Sums of squares for the gap of a 5-state chain with a matrix-product ground state

On an infinite chain with the states |0⟩, |1⟩, |2⟩, |3⟩, |4⟩, Ω has amplitudes ⋯A(s₁)A(s₂)⋯, where
A(0) = [[1,0,0], [0,1,0], [0,0,1]]
A(1) = [[0,0,1], [1,0,0], [0,2,0]]
A(2) = [[2,0,0], [0,1,0], [0,0,−2]]
A(3) = [[0,1,0], [0,0,−1], [−1,0,0]]
A(4) = [[0,0,1], [1,0,0], [0,−1,0]]
In H = Σhᵢ, each h = 3P₁ + P₂ + 2P₃ acts on 2 adjacent sites. The P's project on the spans of these vectors:
P₁: |02⟩ − |20⟩; |02⟩ + |31⟩ − |34⟩ + 2|43⟩; |20⟩ − |31⟩ − 2|34⟩ − |43⟩; |00⟩ + |02⟩ − 2|13⟩ − |22⟩ + |43⟩; 3|00⟩ − |02⟩ + 2|13⟩ + |31⟩ − |34⟩ − |43⟩
P₂: |01⟩ − |10⟩; |04⟩ − |40⟩; |01⟩ − |04⟩ − |12⟩ + |42⟩; |10⟩ + |12⟩ + |21⟩ − |24⟩ − |40⟩ − |42⟩; |01⟩ + |04⟩ − |12⟩ − |21⟩ − |24⟩ − |33⟩ + |40⟩ + |42⟩; |01⟩ + |04⟩ + |10⟩ − |12⟩ − |21⟩ − |24⟩ + 5|33⟩ − 2|42⟩
P₃: |03⟩ − |30⟩; |32⟩ − |41⟩ − |44⟩; |11⟩ − |14⟩ − |41⟩ + |44⟩; |03⟩ + 2|14⟩ + 2|30⟩ + |44⟩; 2|11⟩ − |14⟩ − 3|23⟩ − |32⟩ − 2|44⟩
Bound the bulk gap Δ.

All bounds are rounded outwards (lower ones down, upper ones up). The percentage width comes from the printed bounds.

The entries of A(s₁)A(s₂) give the 2-site states that occur in Ω:
(1,1): |00⟩ + 2|02⟩ − |13⟩ + 2|20⟩ + 4|22⟩ + |31⟩ + |34⟩ − |43⟩
(1,2): |03⟩ + 2|11⟩ − |14⟩ + 2|23⟩ + |30⟩ + |32⟩ + 2|41⟩ − |44⟩
(1,3): |01⟩ + |04⟩ + |10⟩ − 2|12⟩ + 2|21⟩ + 2|24⟩ − |33⟩ + |40⟩ − 2|42⟩
(2,1): |01⟩ + |04⟩ + |10⟩ + 2|12⟩ + |21⟩ + |24⟩ + |33⟩ + |40⟩ + 2|42⟩
(2,2): |00⟩ + |02⟩ + |13⟩ + |20⟩ + |22⟩ − 2|31⟩ + |34⟩ + |43⟩
(2,3): −|03⟩ + |11⟩ + |14⟩ − |23⟩ − |30⟩ + 2|32⟩ + |41⟩ + |44⟩
(3,1): −|03⟩ + 2|11⟩ + 2|14⟩ + 2|23⟩ − |30⟩ − 2|32⟩ − |41⟩ − |44⟩
(3,2): 2|01⟩ − |04⟩ + 2|10⟩ + 2|12⟩ − 4|21⟩ + 2|24⟩ − |33⟩ − |40⟩ − |42⟩
(3,3): |00⟩ − 2|02⟩ − 2|13⟩ − 2|20⟩ + 4|22⟩ − |31⟩ − |34⟩ + |43⟩
They span 9 of 25 dimensions. Products of length 2 span all 3×3 matrices and 3 sites have exactly 9 zero-energy states. So on any longer stretch those differ only by their end indices, and Ω is the infinite chain's only one.

The transfer map E(X) = ΣA(s)XA(s)ᵀ is [[5,1,2], [2,2,1], [1,5,5]] on X₁₁,X₂₂,X₃₃ and [[3,−1,2], [1,−1,1], [−1,1,−3]] on X₁₂,X₂₃,X₃₁ (likewise transposed). From (x − 2)²(x − 8)(x³ + x² − 7x − 4)² = 0 its top eigenvalue is λ = 8, with left eigenvector L = diag(1, 1, 1) and right R = diag(13, 7, 16). The next in modulus is −2.925, so the correlation length is 0.994.

One site has density matrix [[36,0,1,0,0], [0,57,0,0,15], [1,0,123,0,0], [0,0,0,36,0], [0,15,0,0,36]]/288. A single mode Σₓe^(ikx)(Oₓ − ⟨O⟩)Ω is orthogonal to Ω, so Δ is at most its energy f/S, where f and S are the Fourier sums over all x of ⟨O₀†HOₓ⟩ and of the connected Cₓ = ⟨O₀†Oₓ⟩. Cₓ and S come from unrounded values. The 9 best distinct bounds from the |s⟩⟨t|, with k the best multiple of π/2 or π/3 for each O:
O | ⟨O⟩ | C₀, C₁, C₂ | f | k | S | Δ ≤
|1⟩⟨0| | 0 | 1/8, 19/768, 5/2304 | 0.192 + 0.0796 cos k | π | 31/396 | 1.44
|1⟩⟨2| | 0 | 41/96, −47/1152, 31/2304 | 0.610 − 0.0548 cos k | π | 0.552 | 1.21
|1⟩⟨3| | 0 | 1/8, 5/2304, 1/288 | 0.210 + 0.00682 cos k | 0 | 0.138 | 1.58
|1⟩⟨4| | 5/96 | 0.122, −121/9216, −31/9216 | 0.2051 − 0.04497 cos k | π/2 | 0.1286 | 1.60
|2⟩⟨0| | 1/288 | 0.125, 0.0534, 0.0205 | 0.1712 + 0.04181 cos k | 0 | 0.2927 | 0.728
|2⟩⟨1| | 0 | 19/96, −47/1152, 31/2304 | 0.278 − 0.0842 cos k | π | 575/1782 | 1.13
|2⟩⟨3| | 0 | 1/8, −35/1152, 0.00711 | 0.180 − 0.0519 cos k | π | 167/792 | 1.10
|2⟩⟨4| | 0 | 1/8, −13/576, 0.00808 | 0.174 − 0.0708 cos k | 0 | 0.0967 | 1.07
|4⟩⟨2| | 0 | 41/96, −13/576, 0.00808 | 0.878 − 0.0494 cos k | π | 0.491 | 1.89
Optimizing a plane wave of one tensor B that replaces the A's on 1, 2, 3 sites (36, 180, 900 parameters, 4 s) gives Δ ≤ 0.264, 0.197, 0.190 at k = 0.

Lower bounds. Let εₘ be the least nonzero level of m consecutive terms with open ends. Terms more than 1 apart commute, so their products are ≥ 0, and ‖h‖ ≤ 3. Squaring the block and adding its translates, as Knabe did, then gives Δ ≥ (mεₘ − 3)/(m − 1), which no length below makes positive. More flexibly, a semidefinite program makes Σᵢⱼhᵢhⱼ/(m − |i − j|) − γΣhᵢ/m + Y⊗1 − 1⊗Y ≥ 0 on the block, where Y acts on the excited states of m − 1 terms, within each class of strings that they connect. Over all translates Y cancels and only distant products are missing, so H² ≥ γH and Δ ≥ γ.
m | largest matrix | εₘ ≥ | unknowns in Y | γ | seconds
2 | 42 | 0.1218 | 51 | fails (≈ −0.90) | 0.05
3 | 209 | 0.1534 | 2301 | 0.111 | 5

What mattered at m = 3. Each version of that inequality is limited by a worst block state (uncertified), whose products at distance 0, 1, … add up to about the best γ, in units of its energy. With Y = 0 it has 15, 53, 32% of its energy on successive terms, whereas Y forces equal shares.
version | % of its energy in the leading parts of h | products by distance | γ
Y = 0 | P₁: 46, P₃: 29, P₂: 25 | 2.212, −3.071, 0.195 | none
no products beyond distance 1 | P₂: 36, P₃: 33, P₁: 31 | 1.955, −2.305 | none
full | P₂: 37, P₃: 34, P₁: 29 | 1.923, −2.025, 0.214 | 0.111
The best trial state puts 30, 36, 34% of its energy in P₁, P₂, P₃.

So 0.111 ≤ Δ ≤ 0.190, a width of 42% of the upper bound. A ring of 6 sites has gap 0.188 (uncertified).